A sum of squares for spinless fermions on a graph of six sites and ten bonds

The c are fermion operators, and n = c†c. There are N particles. Enclose the lowest eigenvalue E₀ of
  (a) H = −2n₁n₂ + 2n₁n₃ + 2n₁n₄ − 2n₂n₅ − 2n₂n₆ − 2n₃n₄ + 2n₃n₅ + 2n₃n₆ + 2n₄n₅ + 2n₄n₆ − (c†₁c₂ + c†₁c₃ + c†₁c₄ + c†₂c₅ + c†₂c₆ + c†₃c₄ + c†₃c₅ + c†₃c₆ + c†₄c₅ + c†₄c₆ + h.c.); N = 4
  (b) H = 2n₁n₂ + 2n₁n₃ + 2n₁n₄ + 2n₂n₅ + 2n₂n₆ + 2n₃n₄ + 2n₃n₅ + 2n₃n₆ + 2n₄n₅ + 2n₄n₆ − (c†₁c₂ + c†₁c₃ + c†₁c₄ + c†₂c₅ + c†₂c₆ + c†₃c₄ + c†₃c₅ + c†₃c₆ + c†₄c₅ + c†₄c₆ + h.c.); N = 4

Bounds are rounded outwards (lower ones down, upper ones up). Unless stated otherwise, percentages come from the rounded numbers as printed.

(a) The aim is to write the energy as a constant plus squares A†A, whose means cannot be negative. H is unchanged by complex conjugation and the site permutations (1 5 6), (1 5) and (3 4). Average the ground state over the group that these generate, and write ≃ between operators that then have equal means. Then H ≃ −6c†₁c₂ − 12c†₁c₃ − 2c†₃c₄ − 6n₁n₂ + 12n₁n₃ − 2n₃n₄. Take
  A₁ = c†₅ + 2n₅c†₂
    A₁†A₁ = 1 + 3n₅ − 4n₂n₅ − (2c†₂c₅ + h.c.) ≃ 1 + 3n₁ − 4c†₁c₂ − 4n₁n₂
  A₂ = n₃c†₄ + n₄c†₃
    A₂†A₂ = n₃ + n₄ − 2n₃n₄ − (c†₃c₄ + h.c.) ≃ 2n₃ − 2c†₃c₄ − 2n₃n₄
  A₃ = 2 + 10n₄ − 2c†₄c₁ − 3c†₄c₅ − 3c†₄c₆ − 8c†₆c₃ − 2n₃n₄
    A₃†A₃ = 4 + 4n₁ + 64n₃ + 140n₄ + 9n₅ + 9n₆ − 4n₁n₄ − 44n₃n₄ − 64n₃n₆ − 9n₄n₅ − 9n₄n₆ − (24c†₁c₄ − 6c†₁c₅ − 6c†₁c₆ + 16c†₃c₆ + 36c†₄c₅ + 36c†₄c₆ − 9c†₅c₆ − 4n₃c†₁c₄ − 6n₃c†₄c₅ − 6n₃c†₄c₆ + 6n₄c†₁c₅ + 6n₄c†₁c₆ + 80n₄c†₃c₆ + 9n₄c†₅c₆ + 16c†₁c†₆c₄c₃ + 24c†₃c†₄c₆c₅ + h.c.) ≃ 4 + 22n₁ + 204n₃ − 224c†₁c₃ + 42c†₁c₅ − 86n₁n₃ − 44n₃n₄ − 128n₃c†₁c₄ − 42n₃c†₁c₅
  A₄ = 21c†₁c†₄ + 3c†₃c†₄ − c†₄c†₆ (a Q condition, as squares of pairs c†c† are called)
    A₄†A₄ = 451 − 441n₁ − 9n₃ − 451n₄ − n₆ + 441n₁n₄ + 9n₃n₄ + n₄n₆ − (63c†₁c₃ + 21c†₁c₆ + 3c†₃c₆ − 63n₄c†₁c₃ − 21n₄c†₁c₆ − 3n₄c†₃c₆ + h.c.) ≃ 451 − 442n₁ − 460n₃ − 132c†₁c₃ − 42c†₁c₅ + 442n₁n₃ + 9n₃n₄ + 132n₃c†₁c₄ + 42n₃c†₁c₅
  (Σn − 4) ≃ −4 + 3n₁ + n₂ + 2n₃, whose mean is 0
Let W = 45A₁†A₁ + 30A₂†A₂ + A₃†A₃ + A₄†A₄ + 98(Σn − 4), and compare it with the energy term by term:
operator | coefficient in W | in 30H
c†₁c₂ | 45·(−4) = −180 | −180
c†₁c₃ | −224 − 132 = −356 | −360
c†₃c₄ | 30·(−2) = −60 | −60
n₁n₂ | 45·(−4) = −180 | −180
n₁n₃ | −86 + 442 = 356 | 360
n₃n₄ | 30·(−2) − 44 + 9 = −95 | −60
n₁ | 45·3 + 22 − 442 + 98·3 = 9 | 0
n₃ | 30·2 + 204 − 460 + 98·2 = 0 | 0
n₃c†₁c₄ | −128 + 132 = 4 | 0
c†₁c₅ | 42 − 42 = 0 | 0
n₃c†₁c₅ | −42 + 42 = 0 | 0
n₂ | 98 | 0
1 | 45 + 4 + 451 + 98·(−4) = 108 | 0
So 30H ≃ W − 108 − 9n₁ − 98n₂ − 4c†₁c₃ + 4n₁n₃ + 35n₃n₄ − 4n₃c†₁c₄. As ⟨W⟩ ≥ 0 and products of n's have means in [0, 1] and the other terms in [−½, ½], E₀ ≥ (−108 − 9 − 98 − 2 − 2)/30 = −73/10 = −7.3.

For an upper bound, take the state (unnormalized; a ket lists its sites' occupations, and its own creation operators stand in the order of those sites):
  |111010⟩ − |111001⟩ + |110110⟩ − |110101⟩ − 6|110011⟩ + |011011⟩ + |010111⟩ on sites 1, 2, 3, 4, 5 and 6, with ⟨c†₁c₂⟩ = ⟨c†₂c₅⟩ = ⟨c†₂c₆⟩ = ⟨n₃n₄⟩ = 0, ⟨c†₁c₃⟩ = ⟨c†₁c₄⟩ = ⟨c†₃c₅⟩ = ⟨c†₃c₆⟩ = ⟨c†₄c₅⟩ = ⟨c†₄c₆⟩ = 1/7, ⟨c†₃c₄⟩ = 1/14, ⟨n₁n₂⟩ = ⟨n₂n₅⟩ = ⟨n₂n₆⟩ = 20/21, ⟨n₁n₃⟩ = ⟨n₁n₄⟩ = ⟨n₃n₅⟩ = ⟨n₃n₆⟩ = ⟨n₄n₅⟩ = ⟨n₄n₆⟩ = 1/21
This gives −12·(1/7) − 2·(1/14) = −13/7 from the hopping and −6·(20/21) + 12·(1/21) = −36/7 from the interaction. So ⟨H⟩ = −7.

Hence −7.3 ≤ E₀ ≤ −7, a gap of 16% of the energy that the trial state gains by hopping (1.857). Numerically (uncertified) E₀ ≈ −7.0367, so the lower bound has 88% of the slack. Of the unrounded lower bound's slack in the ground state, in shares rounded to add up, the squares in turn hold 7%, 0%, 30%, 7%, and the leftover terms 56%.

(b) Average as before. Then H ≃ −6c†₁c₂ − 12c†₁c₃ − 2c†₃c₄ + 6n₁n₂ + 12n₁n₃ + 2n₃n₄. Take
  A₁ = 3c₁ − 6c₂ − 7c₄ + 3c₅ + 4c₆ + 4n₃c₄ + 5n₃c₅ − n₃c₆ − 5n₄c₃
    A₁†A₁ = 9n₁ + 36n₂ + 49n₄ + 9n₅ + 16n₆ − 15n₃n₄ + 55n₃n₅ − 7n₃n₆ − (18c†₁c₂ + 21c†₁c₄ − 9c†₁c₅ − 12c†₁c₆ − 42c†₂c₄ + 18c†₂c₅ + 24c†₂c₆ + 21c†₄c₅ + 28c†₄c₆ − 12c†₅c₆ − 12n₃c†₁c₄ − 15n₃c†₁c₅ + 3n₃c†₁c₆ + 24n₃c†₂c₄ + 30n₃c†₂c₅ − 6n₃c†₂c₆ + 3n₃c†₄c₅ − 19n₃c†₄c₆ − 12n₃c†₅c₆ + 15n₄c†₁c₃ − 30n₄c†₂c₃ + 15n₄c†₃c₅ + 20n₄c†₃c₆ + h.c.) ≃ 34n₁ + 36n₂ + 49n₃ − 120c†₁c₂ − 140c†₁c₃ + 66c†₁c₅ + 84c†₂c₃ + 48n₁n₃ − 15n₃n₄ − 48n₃c†₁c₂ − 44n₃c†₁c₄ + 48n₃c†₁c₅ + 12n₃c†₂c₄
  A₂ = c†₁ + 2c†₂ + 3c†₃ + 4c†₄ + 11c†₅ − 8n₃c†₅ + 4n₃c†₆ + n₄c†₃
    A₂†A₂ = 151 − n₁ − 4n₂ − 105n₃ − 9n₄ − 121n₅ − 7n₃n₄ + 112n₃n₅ − 16n₃n₆ − (2c†₁c₂ + 3c†₁c₃ + 4c†₁c₄ + 11c†₁c₅ + 6c†₂c₃ + 8c†₂c₄ + 22c†₂c₅ + 16c†₃c₄ + 9c†₃c₅ + 12c†₃c₆ + 44c†₄c₅ − 8n₃c†₁c₅ + 4n₃c†₁c₆ − 16n₃c†₂c₅ + 8n₃c†₂c₆ − 32n₃c†₄c₅ + 16n₃c†₄c₆ + 12n₃c†₅c₆ + n₄c†₁c₃ + 2n₄c†₂c₃ + 3n₄c†₃c₅ + 4n₄c†₃c₆ + h.c.) ≃ 151 − 122n₁ − 4n₂ − 114n₃ − 48c†₁c₂ − 144c†₁c₃ − 22c†₁c₅ − 28c†₂c₃ − 32c†₃c₄ + 96n₁n₃ − 7n₃n₄ + 16n₃c†₁c₂ + 16n₃c†₁c₄ − 16n₃c†₁c₅ − 4n₃c†₂c₄
  A₃ = 2c†₆ − n₃c†₆ − 2n₄c†₆
    A₃†A₃ = 4 − 3n₃ − 4n₄ − 4n₆ + 4n₃n₄ + 3n₃n₆ + 4n₄n₆ − 4n₃n₄n₆ ≃ 4 − 4n₁ − 7n₃ + 7n₁n₃ + 4n₃n₄ − 4n₁n₃n₄
  A₄ = c†₂c†₆ (a Q condition)
    A₄†A₄ = 1 − n₂ − n₆ + n₂n₆ ≃ 1 − n₁ − n₂ + n₁n₂
  (Σn − 4) ≃ −4 + 3n₁ + n₂ + 2n₃, whose mean is 0
Let W = A₁†A₁ + 3A₂†A₂ + 33A₃†A₃ + 288A₄†A₄ + 262(Σn − 4):
operator | in W | in 48H
c†₁c₂ | −120 + 3·(−48) = −264 | −288
c†₁c₃ | −140 + 3·(−144) = −572 | −576
c†₃c₄ | 3·(−32) = −96 | −96
n₁n₂ | 288 | 288
n₁n₃ | 48 + 3·96 + 33·7 = 567 | 576
n₃n₄ | −15 + 3·(−7) + 33·4 = 96 | 96
n₁ | 34 + 3·(−122) + 33·(−4) + 288·(−1) + 262·3 = 34 | 0
c†₁c₅ | 66 + 3·(−22) = 0 | 0
n₃c†₁c₄ | −44 + 3·16 = 4 | 0
n₃c†₁c₅ | 48 + 3·(−16) = 0 | 0
n₂ | 36 + 3·(−4) + 288·(−1) + 262 = −2 | 0
c†₂c₃ | 84 + 3·(−28) = 0 | 0
n₃c†₂c₄ | 12 + 3·(−4) = 0 | 0
n₃c†₁c₂ | −48 + 3·16 = 0 | 0
n₃ | 49 + 3·(−114) + 33·(−7) + 262·2 = 0 | 0
n₁n₃n₄ | 33·(−4) = −132 | 0
1 | 3·151 + 33·4 + 288 + 262·(−4) = −175 | 0
So 48H ≃ W + 175 − 34n₁ + 2n₂ − 24c†₁c₂ − 4c†₁c₃ + 9n₁n₃ − 4n₃c†₁c₄ + 132n₁n₃n₄. Thus E₀ ≥ (175 − 34 − 12 − 2 − 2)/48 = 125/48 ≥ 2.6041.

For an upper bound, take the state:
  2|111010⟩ − 2|111001⟩ + 2|110110⟩ − 2|110101⟩ − 4|110011⟩ + 3|101011⟩ + 3|100111⟩ + 2|011011⟩ + 2|010111⟩ on sites 1, 2, 3, 4, 5 and 6, with ⟨c†₁c₂⟩ = ⟨c†₂c₅⟩ = ⟨c†₂c₆⟩ = 6/29, ⟨c†₁c₃⟩ = ⟨c†₁c₄⟩ = ⟨c†₃c₅⟩ = ⟨c†₃c₆⟩ = ⟨c†₄c₅⟩ = ⟨c†₄c₆⟩ = 4/29, ⟨c†₃c₄⟩ = 21/58, ⟨n₁n₂⟩ = ⟨n₂n₅⟩ = ⟨n₂n₆⟩ = 16/29, ⟨n₁n₃⟩ = ⟨n₁n₄⟩ = ⟨n₃n₅⟩ = ⟨n₃n₆⟩ = ⟨n₄n₅⟩ = ⟨n₄n₆⟩ = 17/58, ⟨n₃n₄⟩ = 0
This gives −6·(6/29) − 12·(4/29) − 2·(21/58) = −105/29 from the hopping and 6·(16/29) + 12·(17/58) = 198/29 from the interaction. So ⟨H⟩ = 93/29 ≤ 3.2069.

Hence 2.6041 ≤ E₀ ≤ 3.2069, a gap of 17% of the energy that the trial state gains by hopping (3.621). Numerically E₀ ≈ 3.1965, so the lower bound has 98% of the slack. The squares hold 25%, 2%, 7%, 0%, and the leftover terms 66%.